Three charges in a plane, antisymmetric: a moment bootstrap for the energy, and which identities to add

Particles 1, 2 and 3 move in the xy plane with masses 1, 1 and 0.2 and charges −1, −1 and 2, and their centre of mass is at rest. The distances of 1 and 2 from 3 are a and b, and from each other u. Throughout, ∇² stands for Σ∇ᵢ²/mᵢ and ∇f·∇g for Σ∇ᵢf·∇ᵢg/mᵢ, summed over the moving particles. E is the lowest level with orbital angular momentum 0 whose spatial wave function is antisymmetric in 1 and 2 and even under y → −y. In units with ħ = 1, in which the Coulomb energy of unit charges at unit distance is 1,
  H = −∇²/2 + V, with V = −2/a − 2/b + 1/u.
A large variational calculation gives E ≈ −1.39806 (computed), and the continuum for this symmetry starts at −4/3. The task is to prove a lower bound without a basis set.

Use Hylleraas's coordinates s = a + b, t = a − b and u. Let p = ab, and let c = (a² + b² − u²)/(2ab) be the cosine of the angle at 3. So V = 1/u − 2s/p, and the configurations are |t| ≤ u ≤ s. The lowest state is unique and has no nodes beyond those that its symmetry forces, so it is χ times a function of s, t and u that is even in t, where χ = st. As ∇²χ = 0, ∇²(χf) = χΔf, where Δf = ∇²f + 2∇χ·∇f/χ. Then
  |∇s|² = 12 + 10c, |∇t|² = 12 − 10c, |∇u|² = 2, ∇s·∇t = 0, ∇s·∇u = s(1 − c)/u, ∇t·∇u = t(1 + c)/u, Δs = 24/s + 6s/p + 20c/s, Δt = 24/t − 6t/p − 20c/t, Δu = 6/u.

Let ψ be the lowest state, ⟨X⟩ the mean of X with weight |ψ|², and g = ∇ ln(ψ/χ). For any function f, ⟨f(H − E)⟩ = 0, which after integrating by parts reads
  ⟨f|g|²/2 + f(V − E) − Δf/4⟩ = 0.
For any vector field Y, integrating by parts gives
  ⟨Y·g + div Y/2⟩ = 0,
where div includes the weight |χ|², so that div(h∇v) = ∇h·∇v + hΔv. Here Y and ∇f must stay bounded near the charges, have no jumps, and grow at most like a power, so that no boundary term is left. The bootstrap keeps a few of these identities, forgets that they come from a wave function, and allows any probability distribution of the configuration and of g that satisfies them. The bound is the lowest energy of any allowed distribution. An identity that this distribution already satisfies can't improve it alone. One that it violates may not either, if other distributions tie with it. To prove a bound, add the identities with multipliers, so that f and Y become sums, and κ multiplies the virial theorem, ⟨|g|²/2 − V′/2⟩ = 0, where V′ is the derivative of V with respect to a dilation, which multiplies each term by its degree in length. Completing the square in g gives
  ⟨f(V − E) − κV′/2 − Δf/4 + div Y/2 − |Y|²/(2(f + κ))⟩ ≤ 0, provided that f ≥ 0 and f + κ ≥ 0.
So if the function in these brackets is nowhere negative with E₀ in place of E, then (E − E₀)⟨f⟩ ≥ 0, and E ≥ E₀. “Proved” means that this was verified rigorously for all configurations by Bernstein subdivision. Proved bounds are rounded down, and the gaps and their percentages come from the bounds and E as printed. Limits are for ε → 0⁺, and a vanishing probability can still add to a mean that is large there. The distributions are rounded, so they meet even the kept identities only to within about 3% of their terms.

Each round scans a list of 25 simple identities for single additions, taking each f with its matching Y. It also looks for groups, by adding all the identities up to some degree and, if they gain, dropping the least useful in turn. It sets aside additions that gain too little, are numerically doubtful, or would bring more than 8 new identities or 20 in all. Of the rest it keeps the one with the largest estimate of ln(old gap/new gap)/(n + 1), even if another has a better bound. Here n is the number of identities added, and the gap is to the computed E. Any other additions shown are picked afterwards, and only if their bounds are worse and don't nearly tie. The tests on the distributions also come afterwards, and play no part in the choice.

Start with (1) and (2):
  (1) f = 1: ⟨|g|²⟩/2 + ⟨1/u⟩ − 2⟨s/p⟩ − E = 0.
  (2) Y = ∇s: ⟨∇s·g⟩ + 2⟨(6 + 5c)/s⟩ + 3⟨s/p⟩ = 0.
With f = 1 and Y = 0.67∇s, E ≥ −5 is proved, which leaves a gap of 3.6 to the computed E.
The allowed distribution with the lowest energy is about this one (computed), which no wave function has:
  probability 1 at s = 2/ε, t = 1/ε, u = 1/ε (both far away, in line on the same side of 3), with g = −0.67∇s
  probability 2.4ε at s = 5 + ε, t = 5, u = 5 (particle 2 at 3, in line on the same side of 3), with g = −0.67∇s

Round 1. Some of the candidate identities, tested on this distribution with E = −5:
  (3) f = u: ⟨u|g|²⟩/2 − 3⟨1/u⟩/2 + 1 − 2⟨su/p⟩ − E⟨u⟩ = 0.
    Here the left side tends to +∞.
  (4) Y = u∇s: ⟨u∇s·g⟩ + ⟨s(1 − c)/u⟩/2 + 2⟨u(6 + 5c)/s⟩ + 3⟨su/p⟩ = 0.
    Here the left side tends to −∞.
  (5) f = s: ⟨s|g|²⟩/2 − ⟨(6 + 5c)/s⟩ + ⟨s/u⟩ − 3⟨s/p⟩/2 − 2⟨s²/p⟩ − E⟨s⟩ = 0.
    Here the left side tends to +∞.
  (6) Y = t∇t: ⟨t∇t·g⟩ + 3⟨6 − 5c⟩ − 3⟨t²/p⟩ = 0.
    Here the left side is 0 + 3.0 − 76.0 ≈ −73.0.
  (7) Y = ∇u: ⟨∇u·g⟩ + 3⟨1/u⟩ = 0.
    Here the left side is 0 + 0 ≈ 0.00.
  (8) The virial theorem, from ⟨[H, G]⟩ = 0 for the generator G of dilations: ⟨|g|²⟩/2 + ⟨1/u⟩/2 − ⟨s/p⟩ = 0.
    Here the left side is 4.94 + 0 − 4.80 ≈ 0.14.
Adding identities to those kept so far would give (computed):
  (7): no gain (meaning under about 1% of what is left to gain)
  (8): no gain
  (3), (4), (5) and (6): E ≥ −1.5
Keep (3), (4), (5) and (6). Leaving one of them out would give, for example (computed):
  (3), (4) and (5) alone: no gain
  (3), (4) and (6) alone: E ≥ −3.2
With f = 1 + 0.06s + 0.124u and Y = (0.7243 + 0.057u)∇s − 0.066t∇t, E ≥ −1.52 is proved, which leaves a gap of 0.12.
The allowed distribution with the lowest energy is about this one (computed), which no wave function has:
  probability 0.56 at s = 11.8, t = 9.3, u = 9.3 (in line on the same side of 3), with g = −0.438∇s + 0.215∇t
  probability 0.44 at s = 4.38, t = 3.43, u = 4.38 (in line on opposite sides of 3), with g = −0.539∇s + 0.13∇t
  probability 1.5ε at s = 1/ε + 0.75, t = 1/ε, u = 1/ε + 0.75 (particle 1 far away, in line on opposite sides of 3), with g = −0.31∇s + 0.359∇t
  probability 0.46ε² at s = 1/ε + ε, t = 1/ε, u = 1/ε (particle 2 at 3, particle 1 far away, in line on the same side of 3), with g = −0.31∇s + 0.359∇t

Round 2. Some of the candidate identities, tested on this distribution with E = −1.52:
  (7) as above.
    Here the left side is −0.234 + 0.482 ≈ 0.248.
  (9) Y = u²∇u: ⟨u²∇u·g⟩ + 5⟨u⟩ = 0.
    Here the left side tends to −∞.
  (10) f = t²: ⟨t²|g|²⟩/2 + 3⟨5c − 6⟩ + ⟨t²/u⟩ + 3⟨t²/p⟩ − 2⟨st²/p⟩ − E⟨t²⟩ = 0.
    Here the left side tends to −∞.
  (11) Y = t²∇s: ⟨t²∇s·g⟩ + 2⟨t²(6 + 5c)/s⟩ + 3⟨st²/p⟩ = 0.
    Here the left side tends to +∞.
  (12) Y = t²∇u: ⟨t²∇u·g⟩ + ⟨t²(4 + c)/u⟩ = 0.
    Here the left side tends to −∞.
  (13) f = su: ⟨su|g|²⟩/2 + ⟨s(c − 4)/u⟩/2 − ⟨u(6 + 5c)/s⟩ + ⟨s⟩ − 3⟨su/p⟩/2 − 2⟨s²u/p⟩ − E⟨su⟩ = 0.
    Here the left side tends to −∞.
  (14) Y = st∇t: ⟨st∇t·g⟩ + 3⟨s(6 − 5c)⟩ − 3⟨st²/p⟩ = 0.
    Here the left side tends to −∞.
  (15) Y = su∇s: ⟨su∇s·g⟩ + ⟨s²(1 − c)/u⟩/2 + 3⟨u(6 + 5c)⟩ + 3⟨s²u/p⟩ = 0.
    Here the left side tends to +∞.
  (16) Y = s∇u: ⟨s∇u·g⟩ + ⟨s(7 − c)/u⟩/2 = 0.
    Here the left side is −0.17 + 3.89 ≈ 3.72.
  (17) Y = s∇s: ⟨s∇s·g⟩ + 3⟨6 + 5c⟩ + 3⟨s²/p⟩ = 0.
    Here the left side is −66.7 + 19.8 + 46.2 ≈ −0.7.
Adding identities to those kept so far would give (computed):
  (7), (9), (10), (11), (12), (13), (14) and (15): E ≥ −1.429
  (16): E ≥ −1.497
  (17): E ≥ −1.513
Keep (7), (9), (10), (11), (12), (13), (14) and (15). Leaving one of them out would give, for example (computed):
  (7), (9), (10), (11), (12), (13) and (14) alone: E ≥ −1.443
With f = 1 + 0.07s + 0.1317u + 0.0215su + 0.0107t² and Y = (0.7037 + 0.104u + 0.0063su + 0.0052t²)∇s + (−0.03t − 0.01st)∇t + (−0.26 − 0.014t² + 0.0194u²)∇u, E ≥ −1.431 is proved, which leaves a gap of 0.033.

Round 3. Some of the candidate identities:
  (18) Y = tu∇t: ⟨tu∇t·g⟩ + ⟨t²(1 + c)/u⟩/2 + 3⟨u(6 − 5c)⟩ − 3⟨t²u/p⟩ = 0.
Adding identities to those kept so far would give (computed):
  (18): E ≥ −1.424
  (16): E ≥ −1.428
  (8): E ≥ −1.427
Keep (18). With f = 1 + 0.08s + 0.12003u + 0.01811su + 0.01441t² and Y = (0.7067 + 0.1u + 0.0064su + 0.00528t²)∇s + (−0.028t − 0.004st − 0.006tu)∇t + (−0.27 − 0.004t² + 0.0117u²)∇u, E ≥ −1.425 is proved, which leaves a gap of 0.027.
One more round was tried, but did not end in a better proved bound.

With 15 identities, the gap is 0.75% of the first one, and 42% of the binding energy.